Stability against breakup of charges (+2, +2, −1, −2) of masses (3, 3, 3, 1) in a plane

Four point charges move in a continuous plane, with H = Σ pᵢ²/2mᵢ + Σᵢ<ⱼ qᵢqⱼ/rᵢⱼ and ħ = 1. Particles 1 to 4 have charges +2, +2, −1, −2 and masses 3, 3, 3, 1. E is the bottom of the spectrum, at zero total momentum, with identical particles symmetric in space. Labels such as 13 name groups of particles. Is there a bound state, and by how much?

All bounds are rounded outwards (lower ones down, upper ones up), with T and the required −V rounded up. Percentages come from the printed numbers and, except the first trial function's, are rounded down.

By the HVZ theorem the continuum starts at the lowest breakup into two fragments. A trial energy proves binding only against lower bounds on those. A fragment with no attraction counts as 0, and a pair with attraction −g/r and ν = 1/mᵢ + 1/mⱼ has −2g²/ν. Triples are bounded below by a verified local energy (Barta) or by their pairs. Upper bounds come from Gaussians or from their own breakups. Rounded outwards:
13, 23: g = 2, ν = 2/3, energy −12
14, 24: g = 4, ν = 4/3, energy −24
123: [−12.032, −12.000], not shown to be below its pair 13
124: [−27.859, −27.690], at least 15% below its pair 14
134, 234: [−24.825, −24.698], at least 2.9% below its pair 14

The breakups, up to symmetry, are:
fragments | their charges | energy
13 + 24 | +1, 0 | −36
124 + 3 | +2, −1 | [−27.859, −27.690]
134 + 2 | −1, +2 | [−24.825, −24.698]
123 + 4 | +3, −2 | [−12.032, −12.000]
12 + 34 | +4, −3 | 0
The lowest is 13 + 24.

A first trial function is exp(−Σ aᵢⱼrᵢⱼ²), with a₁₃ = a₂₃ = 5.3, a₁₄ = a₂₄ = 6.5 and the rest zero. Its kinetic energy is Σaν ≈ (2 × 5.3 × 2/3 + 2 × 6.5 × 4/3) ≈ 24.4. Each ⟨1/r⟩ is √(2π/Ω), where Ω is the pair's resistance in a network of conductances aᵢⱼ: Ω₁₂ = 0.1695, Ω₁₃ = Ω₂₃ = 0.1367, Ω₁₄ = Ω₂₄ = 0.1193, Ω₃₄ = 0.1713. The potential energy is 4 × 6.088 − 4 × 6.780 − 8 × 7.257 + 2 × 6.056 ≈ −48.7. The total, about −24.3, is 33% short of −36.000.

Sums of such Gaussians, symmetrized and with every aᵢⱼ locally optimized as a random search adds terms, under a growing cap on their widths, give in ball arithmetic the upper bounds U. Margins are relative, and rounded down.
Gaussians | U | margin below −36.000 | seconds
1 | −29.0 | −19.5% | 0.02
3 | −35.8 | −0.556% | 0.09
8 | −39.1 | 8.61% | 0.4
20 | −40.015 | 11.1% | 1.2
60 | −40.193 | 11.6% | 3.2
200 | −40.208 | 11.6% | 12

U first passes −36.000 with eight Gaussians. The system is bound, by at least 4.20. A separate splitting of H into triples gives E ≥ −46.30, so the binding energy is at most 10.3.

In the last trial state (⟨1/r⟩ is rounded so as to raise the energy, and ⟨r⟩ is uncertified):
pairs | qᵢqⱼ | ⟨1/r⟩ | ⟨r⟩ | ⟨r⟩ of the pair alone
12 | +4 | 4.8466 | 0.293 | –
13, 23 | −2 | 8.9419 | 0.228 | 0.167
14, 24 | −4 | 9.4126 | 0.222 | 0.167
34 | +2 | 5.6331 | 0.286 | –
Its potential energy is thus V ≤ −80.415, and its kinetic energy is found to be T ≤ 20.663/m₁ + 20.663/m₂ + 18.184/m₃ + 20.373/m₄. For other masses the same state, best dilated, gives E ≤ −V²/(4T). That proves binding if it's below each breakup whose fragments don't have opposite charges, since a 1/r tail binds any that do. For example:
change | T | E ≤ | those breakups ≥ | verdict
m₁ × 0.8 | 41.932 | −38.55 | −34.67 (13 + 24) | bound
m₁ × 1.25 | 38.833 | −41.63 | −37.34 (13 + 24) | bound
m₃ × 0.8 | 41.725 | −38.74 | −34.67 (13 + 24) | bound
m₃ × 1.25 | 38.998 | −41.45 | −37.34 (13 + 24) | bound
m₄ × 0.8 | 45.303 | −35.68 | −32.22 (13 + 24) | bound
m₄ × 1.25 | 36.136 | −44.73 | −40.24 (13 + 24) | bound
m₁ and m₂ × 0.8 | 43.654 | −37.03 | −33.26 (13 + 24) | bound
m₁ and m₂ × 1.25 | 37.455 | −43.16 | −38.60 (13 + 24) | bound
At the original masses it's enough that −V ≥ 76.094 > √(4 × 40.210 × 36.000). The repulsions add up to at most 30.66 and can only raise thresholds, so they could all be 14% stronger.